A strict-correlation bound on the ground state of three electrons hopping on 12 sites of a diamond lattice

A finite lattice model has three spin-polarized electrons, at most one per site. With coordinates in units of 1/√3, the sites are A (2,3,0), B (1,0,1), C (3,2,1), D (2,1,2), E (0,3,2), F (4,3,2), G (3,0,3), H (1,2,3), J (5,2,3), K (4,1,4), L (2,3,4), M (3,2,5). The softened Coulomb pair energy 300/√(r² + 9) is rounded to w = 95, 88, 84, 79, 77, 73, 71 at squared distances r² = 1, 8/3, 11/3, 16/3, 19/3, 8, 9. A uniform field, adding 10 per unit of the first coordinate, gives the rounded site energies v = A 20, B 10, C 30, D 20, E 0, F 40, G 30, H 10, J 50, K 40, L 20, M 30. With n_i counting the particles on site i, the Hamiltonian is Ĥ = T + Σ v_i n_i + W, where W is the total repulsion and T hops with amplitude −t = −5 along the bonds AC, BD, CD, CF, DG, DH, EH, FJ, GK, HL, JK, KM, LM. E₀ is its lowest eigenvalue.

Bounds are rounded outwards (lower ones down, upper ones up). Gaps come from the printed numbers.

The pair energies are
   B  C  D  E  F  G  H  J  K  L  M
A 84 95 88 88 88 77 84 77 73 79 71
B    88 95 84 77 88 88 73 77 77 73
C       95 84 95 88 88 88 84 84 79
D          88 88 95 95 84 88 88 84
E             79 77 95 71 73 88 77
F                84 84 95 88 88 84
G                   88 88 95 84 88
H                      79 84 95 88
J                         95 84 88
K                            88 95
L                               95

Upper bounds. Without hopping, the best configuration (list of occupied sites) is BEM, with repulsion 84 + 73 + 77 = 234 and site energy 40, so E₀ ≤ 274. A trial vector from diagonalizing 220 states gives E₀ ≤ 266.920, with ⟨n⟩ = A 0.0003, B 0.95, C 0.002, D 0.05, E 0.96, F 0.0007, G 0.01, H 0.06, J 0.01, K 0.11, L 0.22, M 0.64 (rounding makes them total 3.01). Gaps are relative to the 7.080 that hopping gains.

Lower bounds. For any potential u, Ĥ = (T + Σ (v_i + u_i) n_i) + (W − Σ u_i n_i). The first part describes free fermions, and is at least the sum of its lowest filled levels, which are rounded down here. The second is classical, and is at least its minimum over the 220 configurations.
1. Take u = 0. The filled levels sum to −2.496 + 6.355 + 9.858 = 13.717. The classical minimum is 228, at ABM (tied with BEJ). So E₀ ≥ 241.717 (gap 356%).
2. Take u = −v, which leaves bare hopping. The filled levels sum to −12.365 − 8.232 − 8.091 = −28.688. The classical minimum is 234 + 40 = 274, at BEM. So E₀ ≥ 245.312 (gap 305%).
3. Take the mean field of the trial occupations, Σ_{j≠i} w_ij ⟨n_j⟩, rounded and shifted: u = (81, 0, 89, 100, 3, 78, 89, 103, 68, 70, 75, 21). The filled levels sum to 2.772 + 9.771 + 50.017 = 62.560. The classical minimum is 249 − 273 = −24, at AGH. So E₀ ≥ 38.560 (gap 3225%).
4. Maximize over u, which is Kohn–Sham theory with the strictly correlated functional, and round: u = (13, 20, 24, 35, 24, 10, 17, 35, 0, 6, 21, 6). The filled levels sum to 22.735 + 28.842 + 30.967 = 82.544. The classical minimum is 267 − 83 = 184, at ADH (tied with 20 others). So E₀ ≥ 266.544 (gap 5.3%).

Before u is rounded, mixtures of the free ground states and of the classical minima share one density, A 0.01, B 0.94, C 0.005, D 0.05, E 0.94, F 0.001, G 0.02, H 0.08, J 0.01, K 0.11, L 0.22, M 0.61 (uncertified). The determinant of the filled levels is itself a trial state, with energy at most 267.2. The gap of 0.376 has two sources: the trial vector lies 0.102 above step 4's sum of levels and 0.274 above its classical minimum. Eight of the vector's likeliest configurations are
configuration | repulsion W | Σu | W − Σu above its minimum | probability
BEM | 84 + 73 + 77 = 234 | 50 | 0 | 0.580
BEL | 84 + 77 + 88 = 249 | 65 | 0 | 0.201
BEK | 84 + 77 + 73 = 234 | 50 | 0 | 0.098
DEM | 88 + 84 + 77 = 249 | 65 | 0 | 0.027
BHM | 88 + 73 + 88 = 249 | 61 | 4 | 0.024
BEH | 84 + 88 + 95 = 267 | 79 | 4 | 0.016
DEL | 88 + 88 + 88 = 264 | 80 | 0 | 0.0092
BHL | 88 + 77 + 95 = 260 | 76 | 0 | 0.0092

Changing the hopping, with u optimized anew and each gap relative to that hopping's gain:
t | E₀ ≥, with u = 0 | E₀ ≥, best u | E₀ ≤ | gap
2 | 246.8 | 272.551 | 272.605 | 3.9%
5 | 241.7 | 266.544 | 266.920 | 5.3%
20 | 182.9 | 202.98 | 207.30 | 6.5%
50 | 18.6 | 39.70 | 45.18 | 2.4%
200 | −838.3 | −816.19 | −810.28 | 0.55%